Cutting a C₁₂H₁₀ hydrocarbon with two pentagons into fragments: lower bounds in the Hubbard model

The molecule is C₁₂H₁₀, with the SMILES C=CC1=CC2=CC(C=C)=CC2=C1. Its 12 carbons, numbered in that order, have one π orbital each, and the 13 bonds are 1–2–…–9, 10–11–12, 3–12, 5–11 and 7–10. The Hamiltonian is H = −t Σ hᵢⱼ + U Σ nᵢ↑nᵢ↓, where hᵢⱼ = Σσ (c†ᵢσ cⱼσ + h.c.) hops along a bond. Here t = 1 and U = 8, so energies are in units of t.

We bound E₀, the lowest energy of this finite lattice model with 12 π electrons, using interacting pieces of at most six atoms.

Bounds are rounded outwards (lower ones down, upper ones up, after a tiny safety margin that can shift even round values). Gaps and percentages come from the printed numbers.

From above, the best determinant found, which breaks spin symmetry with |n↑ − n↓| up to 0.97, gives −2.960 and a Lanczos vector of spin 0 over 853,776 determinants gives E₀ ≤ −4.043, with a hopping energy of −7.66. For a lower bound, put xᵢ = nᵢ − 1 and qᵢ = xᵢ²/2. Since Σxᵢ = 0, the on-site terms equal 8Σqᵢ, and any multiple μΣxᵢ can be subtracted. If H is cut into pieces, E₀ is at least the sum of their lowest eigenvalues, each taken over all electron numbers N and spins S (Anderson's bound).

Start with the stars (an atom and its neighbours). A piece that lies inside a larger one is dropped. Each term is shared equally among those of the 10 pieces that contain it. Here μ = 0. Like pieces share a row.

piece | how many | N, S | energy ≥
−h₁₂ − (1/2)h₂₃ + 8q₁ + 4q₂ + 2q₃ | 2 | 3, 1/2 | −0.7116
−(1/2)(h₂₃ + h₃₄ + h₃,₁₂) + 4q₂ + 2q₃ + (8/3)(q₄ + q₁₂) | 2 | 4, 1 | −0.6822
−(1/2)(h₃₄ + h₄₅) + 2(q₃ + q₅) + (8/3)q₄ | 4 | 3, 1/2 | −0.5567
−(1/2)(h₄₅ + h₅₆ + h₅,₁₁) + (8/3)(q₄ + q₆) + 2(q₅ + q₁₁) | 2 | 4, 1 | −0.7546

So E₀ ≥ −2×0.7116 − 2×0.6822 − 4×0.5567 − 2×0.7546 = −6.5236. The pieces' ground states disagree: ⟨h₄₅⟩ is 0.80 in {4, 5, 6, 11} but 0.98 in {3, 4, 5} (the symmetry-averaged trial state has 0.65), and ⟨q₃⟩ is 0.020 in {1, 2, 3} but 0.094 in {2, 3, 4, 12} (the trial state has 0.046). Moving a little of a term to the piece where it contributes the higher energy raises the sum.

The next table tunes the shares, then adds a free-electron piece that spans the whole graph (its minimum is −Σ|one-electron levels|), and then lets overlapping pieces trade terms Sᵢ·Sⱼ, xᵢxⱼ and longer hops that cancel in the sum. Each entry has its own tuned μ. A linking piece is a bond that those rings miss, with its neighbours if that makes at most six.

pieces | how many | atoms in each | equal | tuned | free piece | trades | gap/hopping energy | seconds
bonds | 13 | 2 | −11.649 | −11.384 | −10.308 | −10.308 | 82% | 0.8
stars | 10 | 3–4 | −6.524 | −5.103 | −5.103 | −5.007 | 13% | 2.2
connected triples | 18 | 3 | −7.367 | −6.067 | −6.067 | −6.026 | 26% | 2.4
pentagons with linking pieces | 4 | 5 | −5.914 | −4.978 | −4.978 | −4.873 | 11% | 3.1
connected sets of four | 28 | 4 | −6.939 | −5.064 | −5.064 | −4.669 | 8.2% | 8.7
bonds with all their neighbours | 11 | 5–6 | −6.206 | −4.705 | −4.705 | −4.383 | 4.4% | 18

For the bonds with all their neighbours, the three steps remove 69%, 0% and 15% of the equal shares' gap. The connected sets of four end above the pentagons with linking pieces, although the latter have up to five atoms.

Here is a whole certificate on the bonds with all their neighbours, with the shares from the column “tuned” rounded. Here μ = 0. Copies are images under the symmetries of H. A piece's slack is its mean in the symmetry-averaged trial state less its bound.

piece | copies | N, S | energy ≥ | slack
−h₁₂ − 0.7h₂₃ − 0.2(h₃₄ + h₃,₁₂) + 8q₁ + 7.6q₂ + 2.6q₃ + 0.2(q₄ + q₁₂) | 2 | 5, 1/2 | −0.797 | 0.044
−0.15(h₂₃ + h₄₅) − 0.4h₃₄ − 0.2h₃,₁₂ + 0.2q₂ + 2.7q₃ + 2.85q₄ − 0.05q₅ + 0.4q₁₂ | 4 | 5, 1/2 | −0.320 | 0.061
−0.2h₃₄ − 0.55h₄₅ − 0.3h₅₆ − 0.25h₅,₁₁ + 3.95q₄ + 3.9q₅ + 0.6q₆ + 0.1q₁₁ | 4 | 5, 1/2 | −0.467 | 0.090
0.1(q₅ + q₁₁) | 1 | 2, 0 or 2, 1 | −0.001 | 0.010

So E₀ ≥ −2×0.797 − 4×0.320 − 4×0.467 − 0.001 = −4.743. The slacks of all copies add up to 0.702, which is this certificate's gap up to rounding, and 51% of that lies in the piece on {3, 4, 5, 6, 11} and its images. The best entry in the table of all the cuts gives −4.383 ≤ E₀ ≤ −4.043.